Eight spins with all-to-all anisotropic exchange: bounds from sums of squares

Eight spins ½ in a fully symmetric state have ferromagnetic couplings along x and ferromagnetic ones along y, in a field (0, 0, 20). On the 9 states of S = 4, with [S_x, S_y] = iS_z,
H = −3 S_x² − S_y² − 20 S_z.
Bound the lowest eigenvalue E.

Bounds are rounded outwards (lower ones down, upper ones up). Gaps and percentages come from the printed numbers, unless stated otherwise.

A coherent state along the unit vector n has ⟨S_x²⟩ = 14 n_x² + 2, so ⟨H⟩ = −42 n_x² − 14 n_y² − 80 n_z − 8. At n = (0.3, 0, √0.91), E ≤ −88.09. At the unrounded minimum the curvatures of ⟨H⟩/S are 1.952 and 14.00, so harmonic fluctuations would lower its −88.095 by (√14.00 − √1.952)²/4, to −89.469 (uncertified). With m the projection on the unrounded best n, the states m = 3 and 2 lie 7.98 and 19.1 above m = 4, and |⟨4|H|2⟩| ≈ 4.55. Mixing m ≥ 2 gives E ≤ −89.184 and m ≥ 0 gives E ≤ −89.640.

Berezin–Lieb. H is an integral over coherent-state projectors, which resolve the identity, of a function found by S_x → 5 n_x and S_x² → 5·5.5 n_x² − 2.5. So E is at least that function's minimum on the sphere. The function is −82.5 n_x² − 27.5 n_y² − 100 n_z + 10. Adding 82.5 (n² − 1) and completing squares, E ≥ 10 − 82.5 − 50²/82.5 ≥ −102.81.

Real squares. Adding 3 times the Casimir S_x² + S_y² + S_z² = 20 gives H + 60 = 2 S_y² + 3 S_z² − 20 S_z. Completing each square, E ≥ −60 − 10²/3 ≥ −93.34. Equality would need the sharp values S_y = 0 and S_z ≈ 3.33, against ΔS_x ΔS_y ≥ |⟨S_z⟩|/2 ≈ 1.665.

Complex squares are positive too, and bring in the commutators:
A = 0.06 S_x + 0.35 iS_y, A†A = 0.0036 S_x² + 0.1225 S_y² − 0.021 S_z,
B = 3.06 S_z − 9.825, B†B = 9.3636 S_z² − 60.129 S_z + 96.530625.
With 3.06 times the Casimir,
H + 61.2 = 0.06 S_x² + 2.06 S_y² + 3.06 S_z² − 20 S_z = A†A/0.06 + B†B/3.06 + r S_y² − 9.825²/3.06,
where r = 2.06 − 0.35²/0.06 ≈ 0.018 > 0. So E ≥ −61.2 − 9.825²/3.06 ≥ −92.75.

Diagonalization gives E ≤ −89.75919, which is about 1.66 below the best coherent state's −88.095. Gaps are shares of that 1.66. The ground state's unrounded moments give ⟨A†A/0.06⟩ ≈ 0.70, ⟨B†B/3.06⟩ ≈ 2.3 and ⟨r S_y²⟩ ≈ 0.016. The harmonic estimate is too high by 17%. The best sums of squares of polynomials of degree d in the spin give these bounds, beside the (uncertified) moments of their dual solutions. Each row has its own certificate, which isn't printed, so d = 1 can beat the rounded squares above.
d | operators | E ≥ | gap | ⟨S_x²⟩ | ⟨S_y²⟩ | ⟨S_z²⟩ | ⟨S_z⟩ | time
1 | 4 | −92.74093 | 180% | 9.42 | 0.27 | 10.31 | 3.21 | 20 ms
2 | 9 | −89.76006 | 0.052% | 4.39 | 0.86 | 14.75 | 3.79 | 60 ms
3 | 16 | −89.75920 | 0.00060% | 4.39 | 0.86 | 14.75 | 3.79 | 0.1 s
exact | – | −89.75920 | – | 4.39 | 0.86 | 14.75 | 3.79 | –

For other spins, with the linear terms multiplied by S/4, the energy, that scale and each method's gap are below. The row S = 4 uses the figures above, and the others unrounded ones.
S | E ≤ | scale | Berezin–Lieb | real squares | d = 1 | d = 2
2 | −24.48 | 0.486 | 1677% | 380% | 299% | ≤0.01%
4 | −89.75 | 1.66 | 786% | 216% | 180% | 0.052%
8 | −341.75 | 3.53 | 654% | 215% | 193% | 0.67%
16 | −1331.35 | 4.82 | 940% | 373% | 354% | 8.1%